Moment bounds for a square of two-orbital ions with five electrons

The cluster has eight orbitals and five electrons, with model parameters in eV:
- ions A, B, C and D: orbitals a and b at ε = 0, with b raised by 0.5; U = 1.5, J = 0.3
Each atom has Σ εᵢnᵢ + U Σ nᵢ↑nᵢ↓, plus Kanamori's (U − 5J/2)nᵢnⱼ − 2J Sᵢ·Sⱼ + J(c†ᵢ↑c†ᵢ↓cⱼ↓cⱼ↑ + h.c.) for each pair of its orbitals. The hopping −t Σσ (c†ᵢσ cⱼσ + h.c.) has t = 0.8 for A(a)–B(a), B(a)–C(a), C(a)–D(a) and A(a)–D(a).

E(S) is this finite model's lowest energy with total spin S, measured from 1.1 eV, the rounded minimum without hopping. Do high-degree operators on single atoms or bilinears between atoms give the better lower bound?

Bounds are rounded outwards (lower ones down, upper ones up, after a tiny safety margin that can shift even round values). Gaps and percentages come from the printed numbers.

Writing n(s) for n electrons with spin s, the interacting atoms have these lowest energies at and near their fillings:
- A, B, C and D: 0(0) at 0; 1(1/2) at 0; 2(0) at 1.417; 2(1) at 1.1; 3(1/2) at 3.5

Without hopping, a lowest state has 1(1/2) on A, 1(1/2) on B, 1(1/2) on C and 2(1) on D, at 1.1. With it, numerical eigenvectors give E(1/2) ≤ −2.2908, E(3/2) ≤ −2.2111 and E(5/2) ≤ −0.8544. For certified lower bounds we minimize ⟨H⟩ over symmetric moments that make ⟨X†Y⟩ positive semidefinite for X and Y in one list for the whole cluster, in a state annihilated by Σnᵢ − 5, by the total Sᶻ − S and S⁺, and by operators that lead to an impossible sector. The list always has 1, c, c† and the bilinears within each atom.

One route adds the bilinears between atoms, which gives the D, Q and G conditions. The other makes each interacting atom's density matrix positive, and adds the spin-½ parts of its cubic operators c†cc and quintic ones c†c†ccc, with adjoints, in which just one orbital, a hopping one, appears an odd number of times. For example, with A's orbitals numbered in order, the commutator of c₁↑ with that atom's energy is 1.5n₁↓c₁↑ + 0.6n₂↑c₁↑ + 0.9n₂↓c₁↑ − 0.3S⁻₂c₁↓ + 0.3c†₁↓c₂↓c₂↑. Spin dressing adds Sᶻc↑ + S⁻c↓, with an ion's spin and another atom's hopping electron.

constraints | moments for each S | seconds | E(1/2) ≥ | E(3/2) ≥ | E(5/2) ≥ | gap/|E(1/2)|
atomic density matrices | 53, 53, 53 | 0.3 | −3.201 | −3.201 | −1.101 | 40%
those + cubic | 109, 109, 109 | 0.4 | −2.636 | −2.2916 | −0.8579 | 15%
those + cubic + quintic | 229, 229, 229 | 1.1 | −2.622 | −2.2818 | −0.8579 | 14%
DQG | 101, 101, 101 | 0.7 | −2.443 | −2.2452 | −0.8654 | 6.6%
DQG + atomic density matrices | 106, 106, 106 | 0.7 | −2.443 | −2.2452 | −0.8654 | 6.6%
both routes | 266, 266, 266 | 2.4 | −2.406 | −2.2285 | −0.8545 | 5.0%
both + spin dressing | 370, 370, 370 | 5.3 | −2.3660 | −2.2269 | −0.8545 | 3.3%

For the doublet, which hopping takes down to −2.29 eV, the atomic route leaves 2.2 times the gap that DQG does. The trial states put the quartet 79.7 meV above the doublet, and the table proves at least 63.9 meV. These are some uncertified optimal moments for S = 1/2, each rounded on its own, where a hop is Σσ (c†c + h.c.).

mean of | first row | with cubic | DQG | last row | trial state, symmetrized
electrons in A(a) | 1.000 | 1.109 | 1.110 | 1.055 | 0.999
electrons in A(b) | 0.250 | 0.141 | 0.140 | 0.195 | 0.251
spin squared on A | 1.062 | 0.707 | 0.663 | 0.729 | 0.832
hop A(a)–B(a) | 1.000 | 0.978 | 0.931 | 0.946 | 0.933
spin product of A and B | −0.292 | −0.173 | −0.286 | −0.345 | −0.430

Scaling every hopping changes the comparison as follows, leaving out rows with a trial energy above −0.005 eV.

S | factor | E(S) ≤ | with cubic | gap | DQG | gap
1/2 | 0.25 | −0.2762 | −0.403 | 46% | −0.419 | 52%
1/2 | 0.5 | −0.8647 | −1.101 | 27% | −1.018 | 18%
1/2 | 2 | −5.3727 | −5.800 | 8.0% | −5.517 | 2.7%
1/2 | 4 | −11.7270 | −12.181 | 3.9% | −11.836 | 0.93%
3/2 | 0.25 | −0.2125 | −0.3008 | 42% | −0.3023 | 42%
3/2 | 0.5 | −0.7725 | −0.8692 | 13% | −0.8321 | 7.7%
3/2 | 2 | −5.3146 | −5.3815 | 1.3% | −5.3334 | 0.35%
3/2 | 4 | −11.6600 | −11.7177 | 0.49% | −11.6704 | 0.089%
5/2 | 0.5 | −0.0999 | −0.1224 | 23% | −0.1036 | 3.7%
5/2 | 2 | −2.4278 | −2.4451 | 0.71% | −2.4372 | 0.39%
5/2 | 4 | −5.6140 | −5.6405 | 0.47% | −5.6198 | 0.10%